When does the well e^(−3r) (1 − 3e^(−r))² first bind in the s wave? Pointwise and averaged bounds

Take H = −∇² − g v(r) (ħ = 1, mass ½) in the continuum in three dimensions, with v(r) = e^(−3r) (1 − 3e^(−r))². Bound states with ℓ = 0 appear at g = g₁, g₂, …. Write the radial function at zero energy as f/r, and bound g₁ by iterating from f₀ = 1 − e^(−2r). Compare the start 1 − e^(−3r), and the case of v multiplied by e^(−r).

Bounds are rounded outwards (lower ones down, upper ones up), and Temple's parameter ρ is rounded down. Errors and gaps come from the printed numbers.

Let h = Gf be the bounded solution of −h″ = v f with h(0) = 0. G has a positive kernel and eigenvalues 1/gⱼ, so g₁ lies between the extremes of f/Gf for any positive f (Collatz–Wielandt). Put fₙ₊₁ = Gfₙ.

v f₀ = e^(−3r) − 6e^(−4r) + 8e^(−5r) + 6e^(−6r) − 9e^(−7r)
f₁ = 3449/88200 − e^(−3r)/9 + 3e^(−4r)/8 − 8e^(−5r)/25 − e^(−6r)/6 + 9e^(−7r)/49
f₀/f₁ has an interior minimum just above 13 at r ≈ 0.077, and has its maximum 1/(3449/88200) = 88200/3449 ≈ 25.573 at r = ∞. Then f₂, f₃ and f₄ are found in the same way, but not written out.

G is symmetric, so aᵢ₊ⱼ = ∫₀^∞ v fᵢ fⱼ dr depends only on i + j, and each aₖ/aₖ₊₁ is a Rayleigh quotient above g₁.
a₀ = 1/3 − 3/2 + 7/5 + 2 − 17/7 − 3/4 + 1 = 23/420 ≈ 0.05476190
a₁ ≈ 0.003579400, a₀/a₁ ≈ 15.29919
a₂ ≈ 0.0002380730, a₁/a₂ ≈ 15.03488
a₃ ≈ 0.00001587384, a₂/a₃ ≈ 14.99782
a₄ ≈ 1.058843×10⁻⁶, a₃/a₄ ≈ 14.99168

Temple's inequality needs a number ρ ≤ g₂. Here Tr G = ∫ r v dr = 173/1800 ≈ 0.096111, so g₁ ≤ a₁/a₂ ≤ 15.04 gives g₂ ≥ 1/(173/1800 − 1/15.04) ≥ 33.7. With ρ = 33.7, g₁ ≥ (ρaₖ₊₁ − aₖ)/(ρaₖ₊₂ − aₖ₊₁) if the numerator is positive, and k = 0 gives about 0.0658639/0.00444366. The row for fₙ gives the extremes of fₙ₋₁/fₙ, and then Temple's lower and Rayleigh's upper bound from the unrounded moments up to a₂ₙ, each pair with its relative gap.

iterate | least ratio | greatest | gap/g₁ | Temple | Rayleigh | gap/g₁
f₁ | 13.0 | 25.6 | 84% | 14.82 | 15.035 | 1.4%
f₂ | 14.47 | 15.81 | 8.9% | 14.9867 | 14.9917 | 0.033%
f₃ | 14.87 | 15.10 | 1.5% | 14.99024 | 14.990405 | 0.0011%
f₄ | 14.968 | 15.008 | 0.27% | 14.9903574 | 14.9903626 | 0.000035%

A validated node count gives 14.99036110 < g₁ < 14.99036112, and g₂ ≈ 82.39. Measured from the middle of that interval, the last step divided the least ratio's error by 5.4 and Rayleigh's by 29. Knowing g₂ ≥ 82.3 would raise Temple's bound at f₂ to 14.990309, and cut its error from 0.024% to 0.00035%.

Starting instead from f₀ = 1 − e^(−3r):
v f₀ = e^(−3r) − 6e^(−4r) + 9e^(−5r) − e^(−6r) + 6e^(−7r) − 9e^(−8r)
f₁ = 11797/235200 − e^(−3r)/9 + 3e^(−4r)/8 − 9e^(−5r)/25 + e^(−6r)/36 − 6e^(−7r)/49 + 9e^(−8r)/64
f₀/f₁ has an interior minimum just above 13.9 at r ≈ 0.13, and has an interior maximum just below 20 at r ≈ 1.9. Then f₂ is found in the same way, but not written out.
a₀ = 1/3 − 3/2 + 9/5 − 1/3 + 12/7 − 9/4 + 1/9 − 3/5 + 9/11 = 1297/13860 ≈ 0.09357864
a₁ ≈ 0.006200218, a₀/a₁ ≈ 15.09280
a₂ ≈ 0.0004132103, a₁/a₂ ≈ 15.00499
So a₁/a₂ gives g₁ ≤ 15.005, an error of 0.098% instead of 0.30%, and f₁/f₂ lies between 14.73 and 15.45, a gap of 4.8% instead of 8.9%.

For v multiplied by e^(−r), from f₀ = 1 − e^(−2r):
v f₀ = e^(−4r) − 6e^(−5r) + 8e^(−6r) + 6e^(−7r) − 9e^(−8r)
f₁ = 18731/705600 − e^(−4r)/16 + 6e^(−5r)/25 − 2e^(−6r)/9 − 6e^(−7r)/49 + 9e^(−8r)/64
f₀/f₁ has an interior minimum just above 16.8 at r ≈ 0.058, and has its maximum 1/(18731/705600) = 705600/18731 ≈ 37.670 at r = ∞. Then f₂ is found in the same way, but not written out.
a₀ = 1/4 − 6/5 + 7/6 + 12/7 − 17/8 − 2/3 + 9/10 = 11/280 ≈ 0.03928571
a₁ ≈ 0.001948062, a₀/a₁ ≈ 20.16656
a₂ ≈ 0.00009853461, a₁/a₂ ≈ 19.77033
a₃ ≈ 4.998469×10⁻⁶, a₂/a₃ ≈ 19.71296
a₄ ≈ 2.536877×10⁻⁷, a₃/a₄ ≈ 19.70324
Tr G = 29/400 = 0.0725 and g₁ ≤ a₁/a₂ ≤ 19.78 allow ρ = 45.5. Temple's quotient at f₂ is about 0.000128896/(6.54432×10⁻⁶), so the moments give 19.6958 ≤ g₁ ≤ 19.7033, while f₁/f₂ lies between 18.94 and 20.66. These gaps are 0.038% and 8.7% of the node count's g₁ ≈ 19.70.